Weighted clusters for a compass–Γ-type model on a bond-depleted face-centred cubic lattice, K = (−1, −1), Γ = −0.3

Spins 1/2 with Pauli matrices σ = (X, Y, Z) sit on an infinite face-centred cubic lattice with 1/6 of its bonds removed. Its 3D cell has two sites (A, B), and B(0,0,−1) is B shifted by (0,0,−1) cells. Each cell's ten bonds form two symmetry classes:
class 1, K₁ = −1: x-bonds A–B(0,0,−1), A–B(−1,0,−1), A–B(0,−1,−1), A–B(−1,−1,−1); y-bonds A–B, A–B(−1,0,0), A–B(0,−1,0), A–B(−1,−1,0) (making a connected net)
class 2, K₂ = −1: z-bonds A–A(1,0,0), A–A(0,1,0) (making sheets)
H = Σ K σᵞᵢσᵞⱼ + Γ Σ (σᵅᵢσᵝⱼ + σᵝᵢσᵅⱼ) counts each bond once, with Γ = −0.3. Here γ is the bond's own axis, and α and β are the other two. Bound the ground-state energy per site, e.

Bounds are rounded outwards (lower ones down, upper ones up). Unless stated otherwise, gaps and percentages come from the printed numbers.

Let k₁, k₂ be the means of ⟨σᵞσᵞ⟩ over each class and g₁, g₂ those of ⟨σᵅσᵝ + σᵝσᵅ⟩ over each class. Then e = −4k₁ − k₂ − 1.2 g₁ − 0.3 g₂. A symmetry that permutes the bonds' axes permutes X, Y and Z with them, by a rotation that includes time reversal if the permutation is odd. One bond is diagonal in Bell states, with levels 1, 1, −0.4, −1.6. Term by term, e ≥ −5 × 1.6 = −8.0000.

Any state bounds e from above. These repeat a unit along the given cell vectors, perhaps with commuting or disjoint gates on top, so that interval arithmetic can evaluate them on the infinite lattice.
optimized unit | repeated by | e ≤
two unentangled spins | (1,0,0) (0,1,0) (0,0,1) | −2.7677
two spins with 10 commuting gates exp(−iθSᶻSᶻ), one a bond, in local axes | (1,0,0) (0,1,0) (0,0,1) | −2.9578
one 16-site cluster | (2,−1,1) (1,2,0) (1,−1,−1) | −2.8973
one 16-site cluster joined by four 4-site gates | (2,−1,1) (1,2,0) (1,−1,−1) | −2.9652

For Anderson's cluster bound, spread one cell's total couplings, −8 for k₁, −2 for k₂, −2.4 for g₁ and −0.6 for g₂, over the matching terms in a cluster, to make an operator W. Averaged over its symmetry copies, ⟨W⟩ = 2e in the ground state, so e ≥ λ/2 for its lowest eigenvalue λ. The weights can be tuned, and other terms added with weights that cancel over equivalent places, since neither changes that average. These are five of 38 clusters tried with tuned weights, each the best trade-off of bound and simplicity in its size range, except IV, picked as a weaker contrast:
I, A with four of its twelve neighbours: A, B(−1,−1,−1), A(−1,0,0), A(0,−1,0), B(−1,−1,0)
II, B with five of its eight neighbours and one further site: B, A, A(1,0,0), A(0,1,0), A(1,1,0), B(0,0,−1), A(0,0,1)
III, a triangle with five of its 21 neighbours: A, B, A(1,0,0), B(0,0,−1), A(0,1,0), A(1,1,0), A(0,0,1), A(1,0,1)
IV, a class-1 square with four of its 26 neighbours: A, B, A(1,1,0), B(0,0,−1), A(−1,0,0), A(0,−1,0), A(2,1,0), A(1,2,0)
V, B with its eight neighbours and two further sites: B, A, A(1,0,0), A(0,1,0), A(0,0,1), A(1,1,0), A(1,0,1), A(0,1,1), A(1,1,1), B(0,0,1), B(0,0,−1)

The table has certified lower bounds on e, with the number of free weights in brackets. The gap is from a row's best bound to the best trial state's energy, relative to that energy's magnitude, 2.9652.
cluster | sites | bonds by class | equal weights | tuned weights | added pair terms | added four-site terms | gap | seconds
I | 5 | 6+2 | −4.0749 | −4.0560 (2) | −4.0410 (11) | −4.0410 (23) | 36% | 0.2
II | 7 | 9+4 | −3.7842 | −3.7609 (14) | −3.6236 (98) | not run | 22% | 20
III | 8 | 10+5 | −3.7724 | −3.6670 (14) | −3.5278 (92) | not run | 19% | 34
IV | 8 | 4+4 | −4.5330 | none free | −4.4787 (6) | not run | 51% | 0.2
V | 11 | 16+8 | −3.5805 | −3.4630 (2) | −3.3671 (17) | not run | 14% | 5
On V, tuned weights close 19% of the gap from −3.5805 and added pair terms 16%. The 7 sites of II beat the 8 of IV by 0.8551.

Number the sites of V from 1 to 11. Each row's terms share its weight evenly.
for | terms | equal weight | mean in a ground state of that W | tuned weight
k₁ | 1–2, 1–3, 1–4, 1–5, 1–6, 1–7, 1–8, 1–9 | −4 | 0.402 | −5.8
k₁ | 2–11, 3–11, 4–11, 5–10, 6–11, 7–10, 8–10, 9–10 | −4 | 0.556 | −2.2
k₂ | 2–3, 2–4, 3–6, 4–6, 5–7, 5–8, 7–9, 8–9 | −2 | 0.473 | −2
g₁ | 1–2, 1–3, 1–4, 1–5, 1–6, 1–7, 1–8, 1–9 | −1.2 | 0.735 | −2.1
g₁ | 2–11, 3–11, 4–11, 5–10, 6–11, 7–10, 8–10, 9–10 | −1.2 | 0.855 | −0.3
g₂ | 2–3, 2–4, 3–6, 4–6, 5–7, 5–8, 7–9, 8–9 | −0.6 | 0.794 | −0.6
Equal weights let k₁ be 0.402 on 1–2 but 0.556 on the equivalent 2–11. Tuning gives these two terms the weights −0.73 and −0.28, and both means become 0.467 in a mixture of the tuned W's lowest states. With these rounded weights, interval Cholesky factorization proves W ≥ −6.9276, so e ≥ −3.4638. The table's −3.4630 comes from a separate certificate, with the weights tuned to seven decimals.

That optimum still tells apart operators that the lattice makes equivalent. Added terms equalize the sets (a), (b) and (c) in turn, each the best of up to four tried, using three of the 15 further free weights.
set | added terms | mean just before its turn | weight
(a) | X₂X₃, X₂X₄, X₃X₆, X₄X₆, Y₅Y₇, Y₅Y₈, Y₇Y₉, Y₈Y₉ | 0.131 | −0.74
(a) | X₅X₇, X₅X₈, X₇X₉, X₈X₉, Y₂Y₃, Y₂Y₄, Y₃Y₆, Y₄Y₆ | 0.351 | 0.74
(b) | X₂X₆, X₃X₄, Y₅Y₉, Y₇Y₈ | 0.207 | −0.32
(b) | X₅X₉, X₇X₈, Y₂Y₆, Y₃Y₄ | 0.304 | 0.32
(c) | X₁Z₅, X₁Z₇, X₁Z₈, X₁Z₉, Y₁Z₂, Y₁Z₃, Y₁Z₄, Y₁Z₆ | 0.051 | −0.13
(c) | Z₂X₁₁, Z₃X₁₁, Z₄X₁₁, Z₆X₁₁, Z₅Y₁₀, Z₇Y₁₀, Z₈Y₁₀, Z₉Y₁₀ | 0.212 | 0.13
The six earlier weights are now −7.18, −0.82, −2, −2.24, −0.16, −0.6. With this rounding, W ≥ −6.7770, so e ≥ −3.3885, a gain of 0.0753. With unrounded weights, the three steps bring 81%, 11% and 8% of the gain. The table's −3.3671 comes from a separate certificate, with all 17 free weights tuned to seven decimals.

The best lower bound is the table's entry for V with added pair terms, whose certificate isn't printed. So −3.3671 ≤ e ≤ −2.9652, which is 0.1975 to 0.5994 below the unentangled state's −2.7677.
uncertified mean | optimum of cluster V | best trial state | difference × coefficient in e
k₁ | 0.4133 | 0.3964 | 0.0676
k₂ | 0.5777 | 0.3902 | 0.1875
g₁ | 0.7569 | 0.6612 | 0.1148
g₂ | 0.7596 | 0.6539 | 0.0317
The last column adds up to 0.4016, which differs from cluster V's gap of 0.4019 owing to rounding.

Retuning cluster III, without added terms, at other values of Γ gives these bounds, beside its uncertified means:
Γ | e ≥ | k₁ | k₂ | g₁ | g₂
−0.9 | −6.1856 | 0.43 | 0.54 | 0.87 | 0.90
−0.7 | −5.3225 | 0.45 | 0.54 | 0.85 | 0.87
−0.5 | −4.4795 | 0.47 | 0.53 | 0.83 | 0.84
−0.1 | −2.9289 | 0.54 | 0.46 | 0.65 | 0.65
0.1 | −2.9288 | 0.54 | 0.46 | −0.65 | −0.65
0.5 | −4.4795 | 0.47 | 0.53 | −0.83 | −0.84
Used as a trial state at another Γ, the original ground state has energy e + (4g₁ + g₂)(Γ + 0.3), which can't be below that row's bound. Since e ≤ −2.9652, Γ = −0.1 gives 4g₁ + g₂ ≥ (−2.9289 + 2.9652)/0.2 ≥ 0.181 and Γ = −0.9 gives 4g₁ + g₂ ≤ (−6.1856 + 2.9652)/(−0.6) ≤ 5.368.